How much do the electrons of Ag⁴²⁺ repel?

Ag⁴²⁺ (boron-like silver) has 5 electrons and a fixed nucleus, with H = Σᵢ(−½∇ᵢ² − 47/rᵢ) + W (continuum, nonrelativistic, atomic units), where W sums 1/rᵢⱼ over 10 pairs. Bound ⟨W⟩ and ⟨Σ1/rᵢ⟩ in an exact ground state, of energy E.

Bounds are rounded outwards (lower ones down, upper ones up). The gap and percentages come from the printed numbers.

The Hartree–Fock determinant 1s² 2s² 2p ²P° gives E ≤ −2929.3. So for any number t, a lower bound L on H + tW gives, in the ground state, t⟨W⟩ ≥ L − E ≥ L + 2929.3. Smearing the 5 electrons to Gaussians of width s lowers their repulsion, and their difference from a screening charge (charges q shaped like exp(−r²/a²)) has a positive Coulomb energy. Dropping that square gives Onsager's inequality W ≥ Σᵢu(rᵢ) − D, with u(r) = maxₛ[Σq erf(r/√(a² + s²))/r − 1/(√(2π)s)] and D = ΣΣqq′/√(π(a² + a′²)). That leaves independent electrons, whose lowest levels we add up. At t = 0, (q, a) = (1.87, 0.036), (3.03, 0.12) gives D ≤ 120.31 (the unrounded sum of self-energies near 38.8, 30.5 and a cross term near 51.0). At a few radii, with one term for each Gaussian and the smeared electron's self-energy last, adding the terms as rounded:

r | best s | u(r) | screened charge 47 − ru
0.02 | 0.027 | 44.0 + 27.6 − 14.8 = 56.8 | 45.9
0.05 | 0.038 | 30.8 + 25.8 − 10.5 = 46.1 | 44.7
0.1 | 0.063 | 17.7 + 21.3 − 6.3 = 32.7 | 43.7
0.2 | 0.12 | 9.1 + 13.7 − 3.3 = 19.5 | 43.1

Lower bounds on the filled levels of −½∇² − 47/r + u are 1s² −1052.05, 2s² −246.65, 2p −243.05, so E ≥ −2840.45 − 120.31 ≥ −2960.8. That gap, 31.5 or 1.1% of the upper bound's size, gets divided by t, so t can't be small, while a large t distorts the atom.

The ground state's kinetic energy is |E| (virial theorem), so rescaling it gives the sharper 2|E| − t⟨W⟩ ≤ 2√(|E||L|). As |E| − √(|E||L|) grows with |E| here, 2929.3 may stand for |E|. The table shows both versions.

t | L | ⟨W⟩, plain | ⟨W⟩, rescaled
−1 | −3037.4 | ≤ 109 | ≤ 108
−0.95 | −3033.6 | ≤ 110 | ≤ 109
−0.7 | −3014.3 | ≤ 122 | ≤ 121
−0.5 | −2998.9 | ≤ 140 | ≤ 139
−0.2 | −2976.0 | ≤ 234 | ≤ 233
1 | −2886.1 | ≥ 43 | ≥ 43
2 | −2813.5 | ≥ 57 | ≥ 58
3 | −2743.0 | ≥ 62 | ≥ 63
5 | −2608.3 | ≥ 64 | ≥ 66
7 | −2482.8 | ≥ 63 | ≥ 66
10 | −2313.9 | ≥ 61 | ≥ 65

At t = −1, the repulsion is gone, and L = −47²(2/2 + 3/8). Hence ⟨W⟩ ≤ 2(2929.3 − √(2929.3 × 3037.4))/(−1) ≤ 108.

At t = 5, with u and D multiplied by 6, (q, a) = (1.96, 0.039), (2.96, 0.15) gives 6D ≤ 629.03 (the unrounded sum of self-energies near 236, 140 and a cross term near 253) and, per electron, the lower bounds 1s² −820.93, 2s² −117.88, 2p −101.60, so H + tW ≥ −1979.22 − 629.03 ≥ −2608.3. Hence ⟨W⟩ ≥ 2(2929.3 − √(2929.3 × 2608.3))/5 ≥ 66.

So 66 ≤ ⟨W⟩ ≤ 108, around the determinant's 106. The width is 40% of that value and 1.3 times the energy gap, and rescaling removed 6.7% of the plain interval. The virial theorem also gives 47⟨Σ1/rᵢ⟩ = ⟨W⟩ + 2|E|, so ⟨Σ1/rᵢ⟩ is between (66 + 5858.6)/47 ≥ 126.05 and (108 + 5921.6)/47 ≤ 128.29. The determinant has 2 × 46.621 + 2 × 11.235 + 1 × 11.203 ≈ 126.92, subshell by subshell. The ratio of repulsion to nuclear attraction, ⟨W⟩/(⟨W⟩ + 2|E|), lies between 0.011 and 0.019.